Confining the equilibrium size of ¹A₁ in two electrons on three charges 3/4 (isosceles triangle with apex angle 90°)

Two electrons move in the continuum around fixed point charges: X(1) and X(3) are each a distance R from X(2), at an angle of 90°. In atomic units Ĥ = h₁ + h₂ + 1/r₁₂ + C/R, with h = −∇²/2 − (3/4)/r_X(1) − (3/4)/r_X(2) − (3/4)/r_X(3). Here C/R is the centres' exact repulsion, so C is 2·(9/16)/1 + (9/16)/1.414 ≈ 1.523. The point group is C2v, with X(1) at (0, 0.71, −0.24)R, X(2) at (0, 0, 0.47)R and X(3) at (0, −0.71, −0.24)R. E(R) is the lowest level in ¹A₁ (totally symmetric). Where is its minimum, with the shape held fixed?

Bounds are rounded outwards (lower ones down, upper ones up), C is rounded down in the bound for small R, and each chord's constant term comes from its rounded slope. Gaps and percentages come from the printed numbers, and the gaps are rounded up.

At each size, h is replaced by certified lower bounds on its levels, and 1/r₁₂ by the smaller (Q r₁₂ Q)⁻¹ on a set Q of orbital pairs. That is Bazley's lower bound on E, and it also gives a ρ below the next level. A normalized ψ of K correlated Gaussians gives the upper bound λ, with residual r = (Ĥ − λ)ψ. For a shift c that makes Ĥ + c positive, (Ĥ − E)(Ĥ − ρ)/(Ĥ + c) ≥ 0. This weighted form of Temple's inequality puts E within the gap μ(ρ + c)/(ρ − λ) of λ, for a certified μ ≥ ⟨r|(Ĥ + c)⁻¹|r⟩, rounded up far enough to cover the rounding of λ. An uncertified scan with a small basis locates the well and guides the choice of sizes. At R = 1.53, where ρ = −0.455 and c = 2.865:

K | λ | weighted gap
8 | −0.9062 | 0.00841·2.41/0.4512 ≤ 0.0450
16 | −0.90943 | 0.00175·2.41/0.45443 ≤ 0.00929
32 | −0.91003 | 0.000301·2.41/0.45503 ≤ 0.00160
64 | −0.910145 | 3.14×10⁻⁵·2.41/0.455145 ≤ 0.000167
128 | −0.9101557 | 3.71×10⁻⁶·2.41/0.4551557 ≤ 0.0000197
256 | −0.91015701 | 4.00×10⁻⁷·2.41/0.45515701 ≤ 0.00000212

The well's lowest upper bound is U = −0.91015701, at R = 1.53. Other sizes, each with its own c, can do with fewer Gaussians where they lie well above that:

R | Bazley | ρ | K | λ | weighted gap | best lower bound L | seconds
0.8 | −0.6869 | −0.010 | 8 | −0.6567 | 0.00979·3.587/0.6467 ≤ 0.0544 | −0.6869 | 4.5
1.3 | −0.9196 | −0.389 | 64 | −0.898088 | 2.92×10⁻⁵·2.66/0.509088 ≤ 0.000153 | −0.898241 | 6.1
1.47 | −0.9291 | −0.442 | 128 | −0.9094255 | 3.44×10⁻⁶·2.463/0.4674255 ≤ 0.0000182 | −0.9094437 | 13
1.516 | −0.9290 | −0.452 | 256 | −0.91010612 | 4.83×10⁻⁷·2.424/0.45810612 ≤ 0.00000256 | −0.91010868 | 47
1.5275 | −0.9288 | −0.455 | 256 | −0.91015291 | 5.23×10⁻⁷·2.409/0.45515291 ≤ 0.00000277 | −0.91015568 | 44
1.53 | −0.9288 | −0.455 | 256 | −0.91015701 | 4.00×10⁻⁷·2.41/0.45515701 ≤ 0.00000212 | −0.91015913 | 59
1.54 | −0.9287 | −0.458 | 256 | −0.91015203 | 4.23×10⁻⁷·2.414/0.45215203 ≤ 0.00000226 | −0.91015429 | 56
1.555 | −0.9284 | −0.460 | 256 | −0.91008265 | 4.93×10⁻⁷·2.381/0.45008265 ≤ 0.00000261 | −0.91008526 | 44
1.62 | −0.9263 | −0.471 | 128 | −0.9089996 | 3.73×10⁻⁶·2.33/0.4379996 ≤ 0.0000199 | −0.9090195 | 14
1.9 | −0.9080 | −0.501 | 32 | −0.89409 | 0.000352·1.888/0.39309 ≤ 0.00170 | −0.89579 | 5.2
3.2 | −0.7854 | −0.551 | 8 | −0.7747 | 0.0107·1.424/0.2237 ≤ 0.0682 | −0.7854 | 5.3
7 | −0.6241 | −0.594 | 8 | −0.6178 | 0.00772·1.319/0.0238 ≤ 0.4279 | −0.6241 | 6.0
15 | −0.5852 | −0.581 | 8 | −0.58452 | 0.000380·1.448/0.00352 ≤ 0.15632 | −0.5852 | 4.6

Scaling lengths by R turns R²Ĥ into a kinetic energy plus R times a fixed potential, so R²E is concave and lies above its chords. Between sizes a and b, R²(E − U) is therefore at least its own chord less |U|(R − a)(b − R). Give each size with L > U the reach w = R√((L − U)/|U|), rounded down. By Cauchy–Schwarz, E stays above U between two sizes whose reaches add up to more than the step between them:

R | L − U | w | w + next w, against the step
0.8 | 0.22325701 | 0.396 | 0.544 > 0.5
1.3 | 0.01191601 | 0.148 | 0.1891 > 0.17
1.47 | 0.00071331 | 0.0411 | 0.0521 > 0.046
1.516 | 0.00004833 | 0.011 | 0.01284 > 0.0115
1.5275 | 0.00000133 | 0.00184 | —
1.53 | −0.00000212 | no reach | —
1.54 | 0.00000272 | 0.00266 | 0.01646 > 0.015
1.555 | 0.00007175 | 0.0138 | 0.071 > 0.065
1.62 | 0.00113751 | 0.0572 | 0.2952 > 0.28
1.9 | 0.01436701 | 0.238 | 1.418 > 1.3
3.2 | 0.12475701 | 1.18 | 5.1 > 3.8
7 | 0.28605701 | 3.92 | 12.88 > 8
15 | 0.32495701 | 8.96 | —

For small R, uniting the centres and dropping the electrons' repulsion (1s², charge 9/4) gives E ≥ −5.0625 + 1.5227/R, which is at least 0.01 up to R = 0.3. Its reach there is 0.301, and 0.697 > 0.5 joins it to R = 0.8. For large R, the lowest level of h is above −0.3819 at R = 15 and never falls on stretching (Lieb and Simon), so from there on E ≥ −0.7638 > U. Over all R, then, E is lowest between R = 1.5275 and 1.54 (±0.41%). The chords there, rounded down to R²E ≥ 2.13203659 − 2.78603144R and 2.14276073 − 2.79304068R, keep E above −0.9101592 and −0.9101666, so that minimum is in [−0.9101666, −0.91015701]. The minimum is between 0.34765701 and 0.3476666 below separated centres with one 1s electron on a charge 3/4 and one 1s electron on another charge 3/4 (−9/32 − 9/32 = −0.5625), a depth known to ±0.0014%. Other ways of breaking up, or of changing shape, may lie lower. Bazley's bounds alone first exceed U at R = 0.8 and 1.9, going outwards.